Quantum bond vibrations in a C₂₂H₁₆ skeleton with one five-membered ring, one seven-membered ring and two eight-membered rings

In a Su–Schrieffer–Heeger model without Coulomb terms, 22 π electrons in all, each of spin ½, move on 22 carbon atoms, bonded along 1–2–3–4–5–6–7–8–9–10–11–1, 2–9, 6–16–15–14–13–12–7, 14–22–21–20–19–18–17–15. The one-electron matrix h has −t on each of the 25 bonds, and each t is the coordinate of its own untruncated oscillator, with the potential (t − 1)²/κ and the quantum ω. In units of an unstrained bond's hopping, κ = 0.6 and ω = 0.05. Enclose the ground energy E, counted from the free oscillators' zero-point energy.

Bounds are rounded outwards (lower ones down, upper ones up), and both terms of a bond's energy are rounded so as to lower it. The tables' gaps come from the printed numbers.

At t = 1, det(x + h) = x²² − 25x²⁰ + 266x¹⁸ − 2x¹⁷ − 1576x¹⁶ + 34x¹⁵ + 5709x¹⁴ − 232x¹³ − 13053x¹² + 816x¹¹ + 18737x¹⁰ − 1574x⁹ − 16217x⁸ + 1626x⁷ + 7743x⁶ − 808x⁵ − 1701x⁴ + 154x³ + 104x² − 2x − 1. The occupied Hückel levels are −2.407, −2.234, −1.927, −1.666, −1.562, −1.497, −1.167, −0.980, −0.697, −0.346, −0.110, which before rounding give −29.188. A Lewis structure that doubles 1–11, 2–3, 4–5, 6–16, 7–8, 9–10, 12–13, 14–22, 15–17, 18–19, 20–21, at t = 1.6, gives E ≤ −11·2.6 = −28.6.

At any geometry the electrons' energy is at least −tr|X|, with X = h − μ, and tr|X| ≤ tr(A + XA⁻¹X)/2 for every matrix A > 0. That is quadratic in the t's, so H lies above a set of softened harmonic oscillators. For μ = 0 and a diagonal A, each atom adds −A/2. A bond gains −ct², with c the mean of 1/A on its two atoms, and its ground energy is −c/(1 − κc) + (ω/2)(√(1 − κc) − 1).
A = 2.1, as in McClelland's bound, gives E ≥ −22·1.05 − 25(0.6667 + 0.0039) = −39.865. Better, take A = 2 on the 16 atoms with two bonds and 2.4 on the six atoms with three bonds:
ten bonds of type 2–2: c = 1/2, 1 − κc = 7/10, energy −0.7143 − 0.0041
twelve bonds of type 2–3: c = 11/24, 1 − κc = 29/40, energy −0.6322 − 0.0038
three bonds of type 3–3: c = 5/12, 1 − κc = 3/4, energy −0.5556 − 0.0034
So E ≥ −(16·2 + 6·2.4)/2 − 10·0.7184 − 12·0.636 − 3·0.559 = −39.693.

From above, relaxing the bonds to t = 1 + κp, with p the bond order, moves the levels to −3.20, −2.98, −2.59, −2.31, −2.10, −2.08, −1.61, −1.33, −0.97, −0.50, −0.22, at an elastic cost of 5.321. From the unrounded levels, that determinant gives E ≤ −34.442, and mixing in states with one phonon and one electron–hole pair gives E ≤ −34.488 (60 ms). The unrounded levels' HOMO–LUMO gap goes from 0.216 to 0.410. The tables give upper minus lower bound relative to the upper bound's gain over Hückel, here 5.300. The choice A = |X|, with μ at the Fermi level, makes the inequality exact at one geometry. At the relaxed one its diagonal is 1.70, 2.04, 1.69, 1.80, 1.66, 2.05, 2.05, 1.62, 2.06, 1.72, 1.80, 1.71, 1.75, 2.01, 2.05, 1.68, 1.69, 1.77, 1.73, 1.75, 1.75, 1.71. The first two rows are worked above, and the last bound is a separate certificate with a full matrix A.
A | E ≥ | gap
a number | −39.865 | 101%
by number of bonds | −39.693 | 98%
|X| with every t ≈ 1.35 | no bound: the oscillators are unstable | undefined
|X| at the relaxed geometry | no bound: the oscillators are unstable | undefined
optimized (60 ms) | −34.707 | 4.1%

The optimized A leaves frequencies of 0.26 to 0.86 times ω. Against the determinant it loses 0.265, 8.8% of that in the potential's minimum and 91.2% in zero-point energy, while the phonon admixture gains 0.046. Uncertified:
bonds | Hückel p | relaxed t | mean t in the lower bound
1–2 | 0.62 | 1.42 | 1.38
1–11 | 0.61 | 1.33 | 1.36
2–3 | 0.53 | 1.28 | 1.30
2–9 | 0.41 | 1.23 | 1.24
3–4 | 0.69 | 1.45 | 1.42
4–5 | 0.60 | 1.32 | 1.35
5–6 | 0.61 | 1.41 | 1.37
6–7 | 0.40 | 1.22 | 1.23
6–16 | 0.55 | 1.29 | 1.32
7–8 | 0.56 | 1.31 | 1.34
7–12 | 0.60 | 1.40 | 1.35
8–9 | 0.61 | 1.40 | 1.37
9–10 | 0.55 | 1.30 | 1.32
10–11 | 0.68 | 1.45 | 1.41
12–13 | 0.64 | 1.35 | 1.39
13–14 | 0.62 | 1.41 | 1.37
14–15 | 0.33 | 1.18 | 1.21
14–22 | 0.59 | 1.32 | 1.32
15–16 | 0.66 | 1.44 | 1.41
15–17 | 0.57 | 1.30 | 1.30
17–18 | 0.64 | 1.43 | 1.43
18–19 | 0.63 | 1.33 | 1.33
19–20 | 0.62 | 1.42 | 1.42
20–21 | 0.63 | 1.34 | 1.33
21–22 | 0.63 | 1.42 | 1.41

one change | range of relaxed t | E ≥, relaxed A | E ≥, optimized A | E ≤ | gap
ω = 0.03 | as above | unstable | −34.608 | −34.470 | 2.6%
ω = 0.3 | as above | unstable | −35.706 | −34.667 | 19%
ω = 0.5 | as above | unstable | −36.375 | −34.777 | 29%
ω = 1 | as above | unstable | −37.845 | −34.990 | 49%
κ = 0.1 | 1.03 to 1.07 | −30.112 | −30.111 | −30.069 | 4.8%
κ = 0.2 | 1.06 to 1.14 | −31.035 | −31.030 | −30.950 | 4.5%
κ = 0.3 | 1.09 to 1.21 | −31.957 | −31.948 | −31.831 | 4.4%
κ = 1.2 | 1.37 to 2.03 | unstable | −40.378 | −39.998 | 3.5%
κ = 1.5 | 1.44 to 2.34 | unstable | −43.316 | −42.872 | 3.2%